Consistent marginals for the spin-(½, 2) XXZ two-leg ladder

Each cell n ∈ ℤ has spins aₙ and bₙ of lengths ½ and 2 (ħ = 1), and

H = Σₙ [−(aˣₙaˣₙ₊₁ + aʸₙaʸₙ₊₁) − (bˣₙbˣₙ₊₁ + bʸₙbʸₙ₊₁) + 0.5 (aᶻₙaᶻₙ₊₁ + bᶻₙbᶻₙ₊₁) + 1.5 (aˣₙbˣₙ + aʸₙbʸₙ) − 0.75 aᶻₙbᶻₙ].

Bound the ground-state energy per cell, e, by requiring a cluster's density matrix to look translation invariant.

Gaps and percentages come from the printed, rounded numbers, unless stated otherwise.

On the consecutive sites b₁, a₂, b₂, a₃, b₃ (written b₁…b₃), sharing each term equally among its copies gives

K = −(aˣ₂aˣ₃ + aʸ₂aʸ₃) − (1/2) (bˣ₁bˣ₂ + bʸ₁bʸ₂ + bˣ₂bˣ₃ + bʸ₂bʸ₃) + (1/2) aᶻ₂aᶻ₃ + (1/4) (bᶻ₁bᶻ₂ + bᶻ₂bᶻ₃) + (3/4) (aˣ₂bˣ₂ + aʸ₂bʸ₂ + aˣ₃bˣ₃ + aʸ₃bʸ₃) − (3/8) (aᶻ₂bᶻ₂ + aᶻ₃bᶻ₃),

whose translates add up to H. The lowest sectors of K begin at −6.47391 for total Sᶻ = 0 (74 states), −6.354 for ±1 (70) and −5.976 for ±2 (58). So e ≥ −6.4740 (bounds are verified and rounded outwards). Averaged over translations, the true state has the same reduced density matrix (marginal) on b₁a₂b₂ and b₂a₃b₃, and minimizing ⟨K⟩ under that condition raises the bound to −6.4163. To see what matters, each row below requires one more operator to have the same mean on all its copies in the cluster. Each was picked for its gain and simplicity, from up to 13 tried at that step.

operator | copies' means in the previous optimal density matrix | e ≥ | part of the full gain so far | lost if only this row is dropped (from unrounded values)
(bᶻₙ)² | 0.84, 1.10, 0.85 | −6.4377 | 63% | 47%
aˣₙbˣₙ + aʸₙbʸₙ | −0.993, −1.066 | −6.4225 | 89% | 12%
aᶻₙbᶻₙ | −0.066, −0.060 | −6.4206 | 93% | 6%
bˣₙaˣₙ₊₁ + bʸₙaʸₙ₊₁ | −1.031, −0.994 | −6.4170 | 99% | 6%

The multipliers of these conditions add terms that cancel between translates. Rounded, they give the certificate

K′ = −(aˣ₂aˣ₃ + aʸ₂aʸ₃) − 0.5 (bˣ₁bˣ₂ + bʸ₁bʸ₂) − 0.5 (bˣ₂bˣ₃ + bʸ₂bʸ₃) + 0.5 aᶻ₂aᶻ₃ + 0.25 bᶻ₁bᶻ₂ + 0.25 bᶻ₂bᶻ₃ + 1.85 (aˣ₂bˣ₂ + aʸ₂bʸ₂) − 0.35 (aˣ₃bˣ₃ + aʸ₃bʸ₃) − 1.05 aᶻ₂bᶻ₂ + 0.3 aᶻ₃bᶻ₃ − 0.1 (bᶻ₁)² + 0.2 (bᶻ₂)² − 0.1 (bᶻ₃)² − 0.2 (bˣ₁aˣ₂ + bʸ₁aʸ₂) + 0.2 (bˣ₂aˣ₃ + bʸ₂aʸ₃).

The lowest sectors of K′ begin at −6.41752 for total Sᶻ = 0, −6.368 for ±1 and −6.170 for ±2. So e ≥ −6.4176. The last row's −6.4170 uses the multipliers before rounding, and the full −6.4163 uses all the conditions, in separate certificates.

Matrix-product states of bond dimension χ give e ≤ −6.070 (χ = 2), −6.140 (χ = 4), −6.157 (χ = 8), −6.160 (χ = 16) and −6.161 (χ = 32). The best product state found has −5.750, so the correlation energy is about 0.411. The table's three lower bounds impose no condition, equal means for the terms of H, and equal marginals. The gap from the third to −6.161 is given relative to the correlation energy.

best cluster tried of each length | states | no condition | terms of H | marginals | gap | time
a₁…b₂ | 100 | −6.875 | −6.875 | −6.875 | 174% | 0.3 s
b₁…b₃ | 500 | −6.4740 | −6.448 | −6.4163 | 62% | 0.4 s
a₁…b₃ | 1000 | −6.412 | −6.384 | −6.346 | 45% | 2 s

Hence −6.346 ≤ e ≤ −6.161. The lower bound comes from the marginals on a₁…b₃, by a separate certificate that is not printed. On a₁…b₃, operators outside H close 17% of the gap left at −6.384.

uncertified mean | optimum on 5 spins | on 6 | trial state
aˣₙaˣₙ₊₁ + aʸₙaʸₙ₊₁ | 0.328 | 0.290 | 0.277
bˣₙbˣₙ₊₁ + bʸₙbʸₙ₊₁ | 4.350 | 4.311 | 4.168
aᶻₙaᶻₙ₊₁ | −0.078 | −0.041 | −0.034
bᶻₙbᶻₙ₊₁ | −0.424 | −0.421 | −0.392
aˣₙbˣₙ + aʸₙbʸₙ | −1.019 | −1.044 | −1.031
aᶻₙbᶻₙ | −0.057 | −0.071 | −0.057
(bᶻₙ)² | 0.963 | 0.985 | 1.019
bˣₙaˣₙ₊₁ + bʸₙaʸₙ₊₁ | −1.019 | −1.025 | −0.993

The optimum has entropy under 0.01 bits on b₁…b₃ but 2.22 on b₁a₂b₂, a drop that no translation-invariant state can have. On a₁…b₃ the drop is 1.2 bits.

With coefficient g on O = aᶻₙbᶻₙ, equal marginals within b₁…b₃ and freshly optimized trial states with χ ≤ 16 give:

g | e ≥ | e ≤ | product state | gap | ⟨O⟩ at the optimum | in the trial state
−0.375 | −6.438 | −6.187 | −5.750 | 57% | −0.059 | −0.086
−0.75 | −6.4163 | −6.160 | −5.750 | 63% | −0.057 | −0.057
−1.125 | −6.396 | −6.145 | −5.750 | 64% | −0.056 | −0.026
−1.5 | −6.376 | −6.141 | −5.750 | 60% | −0.039 | 0.007
−2.25 | −6.380 | −6.174 | −5.750 | 49% | 0.062 | 0.085